Spin-3/2 Ising model on the pyrochlore lattice, with J₁, J₂ and D

The infinite pyrochlore lattice has sites (0,0,0), (1,1,0), (1,0,1), (0,1,1), repeated with periods (2,2,0), (2,0,2) and (0,2,2), with metric R² = x² + y² + z². Each site has a doubled spin S = ±1 or ±3, and H = Σ J SᵢSⱼ + Σ D Sᵢ², counting each pair once, with couplings labelled by symmetry class.

class | R² | example | pairs per site
1 | 2 | (0,0,0) to (1,1,0) | 3
2 | 6 | (0,0,0) to (2,−1,1) | 6

Bound the ground-state energy per site, E₀, for (J₁, J₂, D) = (−3, 1, −1), (5, −1, 9), (3, −1, 1), (−10, 2, 15), (−5, 1, 10), (6, 5, 16) and (3, 2, 7).

With spatial averages Q = ⟨S²⟩ and C = ⟨SᵢSⱼ⟩, the energy per site is E = 3J₁C₁ + 6J₂C₂ + DQ. An inequality that holds in every state of a small cluster can be averaged over all the cluster's symmetry images. That makes it a linear constraint on these moments in any configuration, periodic or not. Below, a, b, c, … are the values on a cluster's sites, in order, and brackets give the classes of their pairs. Each step adds a constraint that the last optimum violates, and minimizes E again. The steps were picked from a wider search, with the final certificate known.

For (−3, 1, −1), E = −Q − 9C₁ + 6C₂. Term by term, E ≥ −144 at the moments (Q, C₁, C₂) = (9, 9, −9).
On the triangle a (−1,−1,0), b (0,0,0), c (1,0,1) [ab, bc in class 1; ac in 2], ⟨(a−b+c)²⟩ = 3Q − 4C₁ + 2C₂ ≥ 1, as the sum is odd, so L₁ = −1 + 3Q − 4C₁ + 2C₂ ≥ 0. It was −28 at the last optimum; now linear programming gives E ≥ −81 at (9, 2, −9).
On the equilateral triangle a (2,2,0), b (1,0,1), c (3,1,2) [all pairs in class 2], (a+b+c)² ≥ 1 gives L₂ = −1 + 3Q + 6C₂ ≥ 0. It was −28; now E ≥ −74 at (9, 13/3, −13/3).
On the sites of L₁, −ab + ac − bc ≥ −9 in all 4³ states, so L₃ = 9 − 2C₁ + C₂ ≥ 0. It was −4; now E ≥ −56 at (9, 7/3, −13/3).
On the sites of L₂, ab + ac + bc ≥ −9 in all 4³ states, so L₄ = 3 + C₂ ≥ 0. It was −4/3; now E ≥ −54 at (9, 3, −3).
The certificate is E + 54 = (9/2)L₃ + (3/2)L₄ + (9 − Q), in which no term is negative. From above, a search of periodic cells suggests S = −3 where y ≡ 0, 1 mod 4; otherwise S = +3 (8-site cell). Per cell SᵢSⱼ sums to 72 over 24 and −144 over 48 pairs, which matches the optimum, so E₀ = −54.
Relative to the ordering energy (a uniformly random configuration’s energy minus this one’s), −5 + 54 = 49, the gap went 184%, 55%, 41%, 4.1%, 0, and dropping one constraint reopens it to 37% (L₃) or 4.1% (L₄). For general couplings the multipliers are −3J₁/2 on L₃, (3J₁ + 12J₂)/2 on L₄ and −D on (9 − Q). Varying D alone, the proof holds for D ≤ 0.

For (5, −1, 9), E = 9Q + 15C₁ − 6C₂. With L₁ to L₄, E ≥ −180 at (1, −9, 9).
On (0,0,0), (1,1,0) [in class 1], ⟨(a+b)²⟩ = 2Q + 2C₁, so L₅ = Q + C₁ ≥ 0. It was −8; now E ≥ −108 at (9, −9, 9).
On (0,0,0), (1,1,0), (1,0,1) [all pairs in class 1], (a+b+c)² ≥ 1 gives L₆ = −1 + 3Q + 6C₁ ≥ 0. It was −28; now E ≥ −50 at (1, −1/3, 9).
On (0,0,0), (1,1,0), (2,−1,1) [ab in 1; ac, bc in 2], (a+b−c)² ≥ 1 gives L₇ = −1 + 3Q + 2C₁ − 4C₂ ≥ 0. It was −104/3; now E ≥ −10 at (9, −13/3, 13/3).
On the sites of L₇, ab − ac − bc ≥ −9 in all 4³ states, so L₈ = 9 + C₁ − 2C₂ ≥ 0. It was −4; now E ≥ −6 at (19/3, −3, 3).
On the regular tetrahedron a (0,0,0), b (1,1,0), c (1,0,1), d (0,1,1) [all pairs in class 1], ⟨(a+b+c+d)²⟩ = 4Q + 12C₁, so L₉ = Q + 3C₁ ≥ 0. It was −8/3; now E ≥ 2 at (1, −1/3, 1/3).
The certificate is E − 2 = (3/2)L₇ + 4L₉ + (1/2)(−1 + Q). Take S = −1 where 2x + y ≡ 0, 3 mod 4; otherwise S = +1 (8-site cell). Per cell SᵢSⱼ sums to −8 over 24 and 16 over 48 pairs, which matches the optimum, so E₀ = 2.
Relative to the ordering energy, 45 − 2 = 43, the gap went 423%, 256%, 121%, 28%, 19%, 0, and dropping one constraint reopens it to 56% (L₇) or 19% (L₉). The simpler choice of S = −1 where x ≡ 1 mod 2; otherwise S = +1 (4-site cell) has moments (1, −1/3, −1/3), so the certificate's nonzero term is L₇ = 8/3, and it lies (3/2)·(8/3) = 4 above the lower bound.

For (3, −1, 1), E = Q + 9C₁ − 6C₂. With L₁ to L₉, E ≥ −36 at (9, −3, 3).
The certificate is E + 36 = 3L₈ + 2L₉ + (9 − Q). Take S = −3 where 2x + y ≡ 0, 3 mod 4; otherwise S = +3 (8-site cell). Per cell SᵢSⱼ sums to −72 over 24 and 144 over 48 pairs, which matches the optimum, so E₀ = −36.
Relative to the ordering energy, 5 + 36 = 41, dropping one constraint reopens the gap to 29% (L₈) or 20% (L₉). As C₂ = 3 − (1/2)L₈ + (1/6)L₉ + (1/6)(9 − Q), any configuration within ε of E₀ has 3 − (1/6)ε ≤ C₂ ≤ 3 + (1/6)ε.

For (−10, 2, 15), E = 15Q − 30C₁ + 12C₂. With L₁ to L₉, E ≥ −67 at (19/3, 9, 9).
On the sites of L₅, ⟨(a−b)²⟩ = 2Q − 2C₁, so L₁₀ = Q − C₁ ≥ 0. It was −8/3; now E ≥ −51 at (19/3, 19/3, 11/3).
On the sites of L₁, (2a−3b+2c)² ≥ 1 gives L₁₁ = −1 + 17Q − 24C₁ + 8C₂ ≥ 0. It was −16; now E ≥ −39 at (19/3, 13/3, −1/3).
On a (1,1,0), b (2,2,0), c (1,0,1), d (0,1,1), e (2,0,2), f (0,2,2), add these lines, whose means follow the arrows:
  3(a² + c² + d²) + b² + e² + f² → 12Q
  −4(ab + ac + ad + cd + ce + df) → −24C₁
  2(ae + af + bc + bd + cf + de) → 12C₂
Over 4⁶ states the least sum is −24, so L₁₂ = 2 + Q − 2C₁ + C₂ ≥ 0. It was −2/3; now E ≥ −75/2 at (7, 23/4, 5/2).
On a (3,−1,0), b (4,0,0), c (1,1,0), d (2,2,0), e (2,−1,1), f (1,0,1), g (4,1,1), k (3,2,1), add:
  9(a² + b² + c² + d² + e² + f² + g² + k²) → 72Q
  −18(ab + ae + bg + cd + cf + dk + ef + gk) → −144C₁
  7(af + ag + be + bk + ce + ck + df + dg) → 56C₂
Over 4⁸ states the least sum is −144, so L₁₃ = 18 + 9Q − 18C₁ + 7C₂ ≥ 0. It was −5; now E ≥ −30 at (5, 7/2, 0).
The certificate is E + 30 = (3/2)L₁₂ + (3/2)L₁₃. Take S = −1 where x + y − z ≡ 2 mod 8; S = +1 for 6; S = −3 for 4; otherwise S = +3 (8-site cell). Per cell SᵢSⱼ sums to 108 over 24 and 0 over 48 pairs, and the moments are (7, 9/2, 0), so E₀ = −30.
Relative to the ordering energy, 75 + 30 = 105, the gap went 35%, 20%, 8.6%, 7.1%, 0, and dropping one constraint reopens it to 0.95% (L₁₂) or 7.1% (L₁₃). In this structure (1,1,4) and (1,1,0) and their periodic copies can each change at no cost, and no two share a term, so the residual entropy is at least (1/4) ln 2 per site.

For (−5, 1, 10), E = 10Q − 15C₁ + 6C₂. With L₁ to L₁₃, E ≥ −5/2 at (5, 7/2, 0).
On a (1,1,0), b (2,2,0), c (1,0,1), d (0,1,1), e (3,2,1), f (2,3,1), g (2,0,2), k (3,1,2) [ab, ac, ad, be, bf, cd, cg, ef, ek, gk in 1; ae, af, ag, bc, bd, bk, ck, dg, eg, fk in 2; ak, bg, ce, df in a further class 3, with R² = 8; cf, de, dk, fg in a further class 4, with R² = 10], ⟨(b+d+e+g−a−c−f−k)²⟩ = 8Q − 12C₁ + 4C₂, so L₁₄ = 2Q − 3C₁ + C₂ ≥ 0. It was −1/2; now E ≥ −1 at (5, 3, −1).
On the regular tetrahedron a (0,0,0), b (2,2,0), c (2,0,2), d (0,2,2) [bc, bd, cd in 3; ab, ac, ad in a further class 3′, with R² = 8], ⟨(b+c+d−a)²⟩ = 4Q + 6C₃ − 6C₃′, so 2Q + 3C₃ − 3C₃′ ≥ 0. On the regular hexagon a (1,1,0), b (2,2,0), c (1,0,1), d (3,2,1), e (2,0,2), f (3,1,2) [ab, ac, bd, ce, df, ef in 1; ad, ae, bc, bf, cf, de in 2; af, be, cd in 3], ⟨(a−b−c+d+e−f)²⟩ = 6Q − 12C₁ + 12C₂ − 6C₃, so Q − 2C₁ + 2C₂ − C₃ ≥ 0. On a (2,1,−1), b (1,2,−1), c (0,0,0), d (1,1,0), e (2,2,0), f (1,0,1), g (0,1,1) [ab, ad, ae, bd, be, cd, cf, cg, de, df, dg, fg in 1; ac, af, bc, bg, ef, eg in 2; ag, bf, ce in 3′], ⟨(a+b+c−4d+e+f+g)²⟩ = 22Q − 36C₁ + 12C₂ + 6C₃′, so 11Q − 18C₁ + 6C₂ + 3C₃′ ≥ 0. Adding these three with weights 1, 3 and 1 cancels C₃ and C₃′ and leaves 16Q − 24C₁ + 12C₂ ≥ 0, or L₁₅ = 4Q − 6C₁ + 3C₂ ≥ 0. It was −1; now E ≥ 0 at (3, 2, 0).
The certificate is E = 3L₁₄ + L₁₅. Take S = −3 at (0,0,0), (1,1,0), (1,0,1), (0,1,1); S = +3 at (0,0,4), (1,1,4), (1,0,5), (0,1,5); S = −1 at (2,1,−1), (1,2,−1), (2,2,0), (3,3,0), (2,−1,1), (−1,2,1), (1,−1,2), (2,0,2), (−1,1,2), (0,2,2), (3,0,3), (0,3,3); otherwise S = +1, with periods (4,4,0), (4,0,4), (0,4,4) (32-site cell). Per cell SᵢSⱼ sums to 192 over 96 and 0 over 192 pairs, which matches the optimum, so E₀ = 0.
Relative to the ordering energy, 50, the gap went 5.0%, 2.0%, 0, and dropping one constraint reopens it to 3.2% (L₁₄) or 2.0% (L₁₅). For general couplings the multipliers are 6J₁ + 3D on L₁, −3J₁ − 12J₂ on L₁₄ and 6J₂ − 3J₁ − 2D on L₁₅. Varying D alone, the proof holds for 10 ≤ D ≤ 21/2. Above 21/2 the structure is beaten by S = +1 everywhere, with moments (1, 1, 1).

For (6, 5, 16), E = 16Q + 18C₁ + 30C₂. With L₁ to L₁₅, E ≥ −80/3 at (19/3, −19/9, −3).
On the regular hexagon a (1,1,0), b (2,2,0), c (1,0,1), d (3,2,1), e (2,0,2), f (3,1,2) [ab, ac, bd, ce, df, ef in 1; ad, ae, bc, bf, cf, de in 2; af, be, cd in 3], ⟨(a−b−c+d+e−f)²⟩ = 6Q − 12C₁ + 12C₂ − 6C₃, so Q − 2C₁ + 2C₂ − C₃ ≥ 0. On a (1,1,0), b (2,2,0), c (1,0,1), d (0,1,1), e (2,0,2), f (0,2,2) [ab, ac, ad, cd, ce, df in 1; ae, af, bc, bd, cf, de in 2; be, bf, ef in 3], ⟨(2a+b+2c+2d+e+f)²⟩ = 15Q + 36C₁ + 24C₂ + 6C₃ ≥ 1, so −1 + 15Q + 36C₁ + 24C₂ + 6C₃ ≥ 0. Adding these two with weights 6 and 1 cancels C₃ and leaves L₁₆ = −1 + 21Q + 24C₁ + 36C₂ ≥ 0. It was −80/3; now E ≥ −20/3 at (19/3, −1, −3).
On the regular hexagon a (1,1,0), b (2,2,0), c (1,0,1), d (3,2,1), e (2,0,2), f (3,1,2) [ab, ac, bd, ce, df, ef in 1; ad, ae, bc, bf, cf, de in 2; af, be, cd in 3], ⟨(a−b−c+d+e−f)²⟩ = 6Q − 12C₁ + 12C₂ − 6C₃, so Q − 2C₁ + 2C₂ − C₃ ≥ 0. On a (2,1,−1), b (1,2,−1), c (0,0,0), d (1,1,0), e (2,2,0), f (1,0,1), g (0,1,1) [ab, ad, ae, bd, be, cd, cf, cg, de, df, dg, fg in 1; ac, af, bc, bg, ef, eg in 2; ag, bf, ce in 3′], ⟨(a+b+c+d+e+f+g)²⟩ = 7Q + 24C₁ + 12C₂ + 6C₃′ ≥ 1, so −1 + 7Q + 24C₁ + 12C₂ + 6C₃′ ≥ 0. On a (0,0,0), b (1,1,0), c (2,2,0), d (1,0,1), e (0,1,1), f (2,0,2), g (0,2,2) [ab, ad, ae, bc, bd, be, de, df, eg in 1; bf, bg, cd, ce, dg, ef in 2; cf, cg, fg in 3; ac, af, ag in 3′], ⟨(b+c+d+e+f+g−a)²⟩ = 7Q + 6C₁ + 12C₂ + 6C₃ − 6C₃′ ≥ 1, so −1 + 7Q + 6C₁ + 12C₂ + 6C₃ − 6C₃′ ≥ 0. Adding these three with weights 6, 1 and 1 cancels C₃ and C₃′ and leaves −2 + 20Q + 18C₁ + 36C₂ ≥ 0, or L₁₇ = −1 + 10Q + 9C₁ + 18C₂ ≥ 0. It was −2/3; now E ≥ −112/17 at (113/17, −65/51, −3).
The certificate is E + 112/17 = (42/17)L₄ + (12/17)L₁₆ + (2/17)L₁₇. Take S = −3 where z ≡ 0, 5 mod 8; S = +3 for 1, 4; S = −1 for 2, 3; otherwise S = +1 (16-site cell). Per cell SᵢSⱼ sums to −32 over 48 and −224 over 96 pairs, and the moments are (5, −2/3, −7/3), so −112/17 ≤ E₀ ≤ −2. The gap, (42/17)·(2/3) + (12/17)·4 + (2/17)·1 = 78/17, comes from L₄ = 2/3, L₁₆ = 4 and L₁₇ = 1. The search did not close it.
Relative to the ordering energy, 80 + 2 = 82, the gap went 30%, 5.7%, 5.6%, and dropping one constraint widens it to 8.9% (L₄), 11% (L₁₆) or 5.7% (L₁₇). The simpler choice of S = −3 where x − y − z ≡ 2 mod 4; otherwise S = +1 (4-site cell) has moments (3, −1, −1), so the certificate's nonzero terms are L₄ = 2, L₁₆ = 2 and L₁₇ = 2, and it lies (42/17)·2 + (12/17)·2 + (2/17)·2 = 112/17 above the lower bound.

For (3, 2, 7), E = 7Q + 9C₁ + 12C₂. With L₁ to L₁₇, E ≥ −32/13 at (109/13, −109/39, −3).
On a (1,2,−1), b (0,0,0), c (1,1,0), d (3,2,1), e (2,0,2) [ac, bc in 1; ab, cd, ce, de in 2; ad, be in 3′; ae, bd in a further class 5, with R² = 14], ⟨(c+2d+2e−a−b)²⟩ = 11Q − 4C₁ + 18C₂ − 8C₃′ − 8C₅ ≥ 1, so −1 + 11Q − 4C₁ + 18C₂ − 8C₃′ − 8C₅ ≥ 0. On the regular hexagon a (1,1,0), b (2,2,0), c (1,0,1), d (3,2,1), e (2,0,2), f (3,1,2) [ab, ac, bd, ce, df, ef in 1; ad, ae, bc, bf, cf, de in 2; af, be, cd in 3], ⟨(a−b−c+d+e−f)²⟩ = 6Q − 12C₁ + 12C₂ − 6C₃, so Q − 2C₁ + 2C₂ − C₃ ≥ 0. On a (0,−1,−1), b (−1,0,−1), c (0,0,0), d (1,1,0), e (2,2,0), f (1,0,1), g (0,1,1) [ab, ac, bc, cd, cf, cg, de, df, dg, fg in 1; ad, af, bd, bg, ef, eg in 2; ag, bf, ce in 3′; ae, be in 5], ⟨(a+b+c+2d+e+f+g)²⟩ = 10Q + 28C₁ + 16C₂ + 6C₃′ + 4C₅, so 5Q + 14C₁ + 8C₂ + 3C₃′ + 2C₅ ≥ 0. On a (0,0,0), b (1,1,0), c (2,2,0), d (1,0,1), e (0,1,1), f (2,0,2), g (0,2,2) [ab, ad, ae, bc, bd, be, de, df, eg in 1; bf, bg, cd, ce, dg, ef in 2; cf, cg, fg in 3; ac, af, ag in 3′], ⟨(2b+c+2d+2e+f+g−a)²⟩ = 16Q + 24C₁ + 24C₂ + 6C₃ − 6C₃′, so 8Q + 12C₁ + 12C₂ + 3C₃ − 3C₃′ ≥ 0. Adding these four with weights 3, 12, 12 and 4 cancels C₃, C₃′ and C₅ and leaves L₁₈ = −3 + 137Q + 180C₁ + 222C₂ ≥ 0. It was −304/13; now E ≥ −60/41 at (297/41, −221/123, −3).
The certificate is E + 60/41 = (45/82)L₄ + (9/164)L₁₆ + (7/164)L₁₈. Take S = −3 where x − y − z ≡ 2 mod 4; otherwise S = +1 (4-site cell). Per cell SᵢSⱼ sums to −12 over 12 and −24 over 24 pairs, and the moments are (3, −1, −1), so −60/41 ≤ E₀ ≤ 0. The gap, (45/82)·2 + (9/164)·2 + (7/164)·6 = 60/41, comes from L₄ = 2, L₁₆ = 2 and L₁₈ = 6. The search did not close it.
Relative to the ordering energy, 35, the gap went 7.0%, 4.2%, and dropping one constraint widens it to 5.4% (L₄), 4.4% (L₁₆) or 7.0% (L₁₈).

The searches whose results were kept took 1 s.